When does the finite-range well r²(1 − r) first bind in two dimensions, |m| = 1? Pointwise and averaged bounds

Take H = −∇² − g v(r) (ħ = 1, mass ½) in the continuum in two dimensions, with v(r) = r²(1 − r) for r < 1 and v = 0 beyond. Bound states with |m| = 1 appear at g = g₁, g₂, …. Write the radial function at zero energy as r f, and bound g₁ by iterating from f₀ = 1 − 2r/3. Compare the start 1 − r⁴/3, and the case of |m| = 2.

Bounds are rounded outwards (lower ones down, upper ones up), and Temple's parameter ρ is rounded down. Errors and gaps come from the printed numbers.

Let h = Gf be the bounded solution of −h″ − 3h′/r = v f on r ≤ 1 with h′(1) = −2h(1), which joins on to the radial function 1/r outside. G has a positive kernel and eigenvalues 1/gⱼ, so g₁ lies between the extremes of f/Gf for any positive f (Collatz–Wielandt). Put fₙ₊₁ = Gfₙ.

v f₀ = r² − 5r³/3 + 2r⁴/3
f₁ = 1/72 − r⁴/24 + r⁵/21 − r⁶/72
f₀/f₁ has an interior minimum just above 51.8 at r ≈ 0.65, and has its maximum 1/(1/72) = 72 at r = 0.
v f₁ = r²/72 − r³/72 − r⁶/24 + 5r⁷/56 − 31r⁸/504 + r⁹/72
f₂ = 23/88704 − r⁴/1728 + r⁵/2520 + r⁸/1920 − 5r⁹/5544 + 31r¹⁰/60480 − r¹¹/10296
f₁/f₂ has an interior minimum just above 53.053 at r ≈ 0.64, and has its maximum (1/72)/(23/88704) = 1232/23 ≈ 53.565 at r = 0.

G is symmetric, so aᵢ₊ⱼ = ∫₀¹ r³ v fᵢ fⱼ dr depends only on i + j, and each aₖ/aₖ₊₁ is a Rayleigh quotient above g₁.
a₀ = 1/6 − 1/3 + 2/9 − 4/81 = 1/162 ≈ 0.006172840
a₁ = 1/432 − 5/1512 + 1/864 − 1/240 + 59/5544 − 61/6048 + 83/19656 − 1/1512 = 251/2162160 ≈ 0.0001160876, a₀/a₁ = 40040/753 ≈ 53.17397
a₂ ≈ 2.184720×10⁻⁶, a₁/a₂ = 490329504/9227795 ≈ 53.13615
a₃ ≈ 4.111709×10⁻⁸, a₂/a₃ ≈ 53.13411
a₄ ≈ 7.738378×10⁻¹⁰, a₃/a₄ ≈ 53.13399

Temple's inequality needs a number ρ ≤ g₂. Here Tr G = ∫₀¹ r v dr/2 = 1/40 = 0.025, so g₁ ≤ a₁/a₂ ≤ 53.14 gives g₂ ≥ 1/(1/40 − 1/53.14) ≥ 161. With ρ = 161, g₁ ≥ (ρaₖ₊₁ − aₖ)/(ρaₖ₊₂ − aₖ₊₁) if the numerator is positive, and k = 0 gives about 0.0125173/0.000235652. The row for fₙ gives the extremes of fₙ₋₁/fₙ, and then Temple's lower and Rayleigh's upper bound from the unrounded moments up to a₂ₙ, each pair with its relative gap.

iterate | least ratio | greatest | gap/g₁ | Temple | Rayleigh | gap/g₁
f₁ | 51.8 | 72.0 | 38% | 53.117 | 53.1362 | 0.036%
f₂ | 53.053 | 53.57 | 0.97% | 53.133936 | 53.1339928 | 0.00011%

A validated node count gives 53.13398574 < g₁ < 53.13398576, and g₂ ≈ 356.8. Measured from the middle of that interval, the last step divided the least ratio's error by 16 and Rayleigh's by 310. Knowing g₂ ≥ 356 would raise Temple's bound at f₂ to 53.133972, and cut its error from 0.000094% to 0.000026%.

Starting instead from f₀ = 1 − r⁴/3:
v f₀ = r² − r³ − r⁶/3 + r⁷/3
f₁ = 49/2160 − r⁴/24 + r⁵/35 + r⁸/240 − r⁹/297
f₀/f₁ has its minimum 1/(49/2160) = 2160/49 ≈ 44.082 at r = 0, and has its maximum (2/3)/(4/385) = 385/6 ≈ 64.167 at r = 1. Indeed f₀ − (2160/49)f₁ = r⁴(17017 − 14256r − 2079r⁴ + 1680r⁵)/11319 ≥ 0.
v f₁ = 49r²/2160 − 49r³/2160 − r⁶/24 + 59r⁷/840 − r⁸/35 + r¹⁰/240 − 179r¹¹/23760 + r¹²/297
f₂ = 38107/86486400 − 49r⁴/51840 + 7r⁵/10800 + r⁸/1920 − 59r⁹/83160 + r¹⁰/4200 − r¹²/40320 + 179r¹³/4633200 − r¹⁴/66528
f₁/f₂ has its minimum (49/2160)/(38107/86486400) = 1961960/38107 ≈ 51.486 at r = 0, and has its maximum (4/385)/(29/151200) = 17280/319 ≈ 54.169 at r = 1.
a₀ = 1/6 − 1/7 − 1/15 + 2/33 + 1/126 − 1/135 = 38/2079 ≈ 0.01827802
a₁ = 733/2154600 ≈ 0.0003402024, a₀/a₁ = 433200/8063 ≈ 53.72690
a₂ ≈ 6.392892×10⁻⁶, a₁/a₂ ≈ 53.21572
So a₁/a₂ gives g₁ ≤ 53.216, an error of 0.15% instead of 0.0042%, and f₁/f₂ lies between 51.4 and 54.2, a gap of 5.3% instead of 0.97%.

For |m| = 2, the radial function is r²f, −h″ − 5h′/r = v f with h′(1) = −4h(1), and aᵢ₊ⱼ = ∫₀¹ r⁵ v fᵢ fⱼ dr. From f₀ = 1 − 4r/5:
v f₀ = r² − 9r³/5 + 4r⁴/5
f₁ = 7/1200 − r⁴/32 + r⁵/25 − r⁶/75
f₀/f₁ has an interior minimum just above 121 at r ≈ 0.55, and has its maximum 1/(7/1200) = 1200/7 ≈ 171.43 at r = 0.
v f₁ = 7r²/1200 − 7r³/1200 − r⁶/32 + 57r⁷/800 − 4r⁸/75 + r⁹/75
f₂ = 191/4224000 − 7r⁴/38400 + 7r⁵/54000 + r⁸/3072 − 19r⁹/31200 + r¹⁰/2625 − r¹¹/12375
f₁/f₂ has an interior minimum just above 128.3 at r ≈ 0.42, and has its maximum (1/800)/(727/78624000) = 98280/727 ≈ 135.19 at r = 1.
a₀ = 1/8 − 13/45 + 28/125 − 16/275 = 191/99000 ≈ 0.001929293
a₁ = 7/9600 − 7/6000 + 7/15000 − 1/384 + 77/10400 − 331/42000 + 7/1875 − 1/1500 = 53/3640000 ≈ 0.00001456044, a₀/a₁ = 695240/5247 ≈ 132.5024
a₂ ≈ 1.105385×10⁻⁷, a₁/a₂ ≈ 131.7228
a₃ ≈ 8.401279×10⁻¹⁰, a₂/a₃ ≈ 131.5734
a₄ ≈ 6.386856×10⁻¹², a₃/a₄ ≈ 131.5401
Tr G = 1/80 = 0.0125 and g₁ ≤ a₁/a₂ ≤ 131.8 allow ρ = 203. Temple's quotient at f₂ is about (6.00075×10⁻⁸)/(4.56404×10⁻¹⁰), so the moments give 131.478 ≤ g₁ ≤ 131.541, while f₁/f₂ lies between 128.3 and 135.2. These gaps are 0.048% and 5.2% of the node count's g₁ ≈ 131.5.